One electron on the bare nuclei of C₅H₄OS (SMILES O=Cc1cccs1)

The 11 nuclei of C₅H₄OS are fixed by this idealized Z-matrix, in bohr and degrees:
O1
C2 O1 2.3
C3 C2 2.75 O1 127
C4 C3 2.6 C2 128 O1 180
C5 C4 2.7 C3 112 C2 180
C6 C5 2.6 C4 112 C3 0
S7 C6 3.25 C5 112 C4 0
H8 C2 2.1 O1 119 C3 180
H9 C4 2.05 C3 124 C2 0
H10 C5 2.05 C4 125 C3 180
H11 C6 2.05 C5 128 C4 180
One nonrelativistic electron in ℝ³ has H = −½Δ − Σ Zᵢ/rᵢ in atomic units. We enclose the deepest levels of this ion, C₅H₄OS⁵⁷⁺.

Bounds are rounded outwards (lower ones down, upper ones up). Percentages come from the printed numbers.

Near a nucleus Z, the other 10 attract by Φ + U₁ + U₂ + …, where the multipole Uₗ has the angular mean square (Mₗrˡ)²/(2l+1), so M₁ is the field. Its 1s level should be near e = −Z²/2 − Φ. Distances are shown rounded, but all sums use them unrounded.
S7: Φ = 8/5.81 + 6/5.18 + 6/3.23 + 2×6/4.86 + 6/3.25 + 1/7.03 + 1/6.83 + 1/6.84 + 1/4.63 ≈ 9.359, so e ≈ −137.359. The fields, 0.58 from C3, 0.57 from C6, 0.25 from C4, 0.25 from C5 and 6 more, combine to M₁ = 1.45; M₂ = 0.281 and M₃ = 0.084.

Cutting space into disjoint balls and their exterior, with Neumann conditions, lowers every level. For a nucleus alone in a ball of radius d, the slopes of hydrogen's regular s and p solutions at Zd give floors, in units of Z²: S (d = 0.9) has its first two levels above −0.501×256 and −0.127×256; O (d = 0.7) has no level under −0.503×64; C (d = 0.7) has no level under −0.522×36; H (d = 0.6) has no level under −2.557. In S7's ball the others attract by at most Σ Z/(distance − 0.9) ≈ 8/4.91 + 6/4.28 + 6/2.33 + 2×6/3.96 + 6/2.35 + 1/6.13 + 1/5.93 + 1/5.94 + 1/3.73, which rounds up to 12.0. The exterior's potential is harmonic, so it is lowest on some ball's surface. For each ball, here are that attraction, the floors under its first two levels, and the floor under the potential on its surface.
ball | others | first | second | surface
O1 | 11.6 | −43.8 | – | −23.1
C2 | 16.0 | −34.8 | – | −24.6
C3 | 18.6 | −37.4 | – | −27.2
C4 | 15.8 | −34.6 | – | −24.4
C5 | 15.0 | −33.8 | – | −23.6
C6 | 15.9 | −34.7 | – | −24.5
S7 | 12.0 | −140.3 | −44.6 | −29.8
H8 (the worst H) | 14.1 | −16.7 | – | −15.8
So at most one level lies under ρ = −44.6, set by S7's second level, and the ground energy is at least −140.3, against −1682 for the united atom. The balls tried give no ρ a full hartree above the 1s levels of C and O, so those aren't enclosed.

With that count, Temple's lower bound lies about σ²/(−44.6 − e) under the energy of a trial function with variance σ². A plain 1s has σ² ≈ M₁²/Z² + 9M₂²/2Z⁴ + 45M₃²/Z⁶. The factor 1 + Σ Uₗ(1/(lZ²) + r/((l+1)Z)), over l ≤ L, cancels those multipoles and gains about 9M₁²/4Z⁴ + 15M₂²/2Z⁶ + 525M₃²/8Z⁸.
S7: σ² ≈ 1.45²/256 + 0.281²/14564 + 0.084²/372827 ≈ 0.0082, and with every remainder bounded it is at most 0.0083, costing 0.0083/92.8 = 8.9×10⁻⁵. Polarizing gains 7.2×10⁻⁵ + 3.5×10⁻⁸ + 1.1×10⁻¹⁰, and leaves σ² ≤ 5.8×10⁻⁶, 5.9×10⁻⁸, 3.8×10⁻⁸ for L = 1, 2, 3.

Temple's and Ritz's bounds take 90 ms of interval arithmetic. The table has the level's enclosure without polarization, its widths before rounding as L grows, and the best enclosure.
level | near | L=0 | widths at L=1, 2, 3 | best | width/Φ
1 | S7 | [−137.359282, −137.359191] | 6×10⁻⁸, 6×10⁻¹⁰, 4×10⁻¹⁰ | [−137.359264293, −137.359264291] | 2×10⁻⁸%

To more digits S7's e is in [−137.3591918, −137.3591917], so level 1 lies between 7.24×10⁻⁵ and 7.26×10⁻⁵ below it. The balls' −140.3 was 2.1% too low.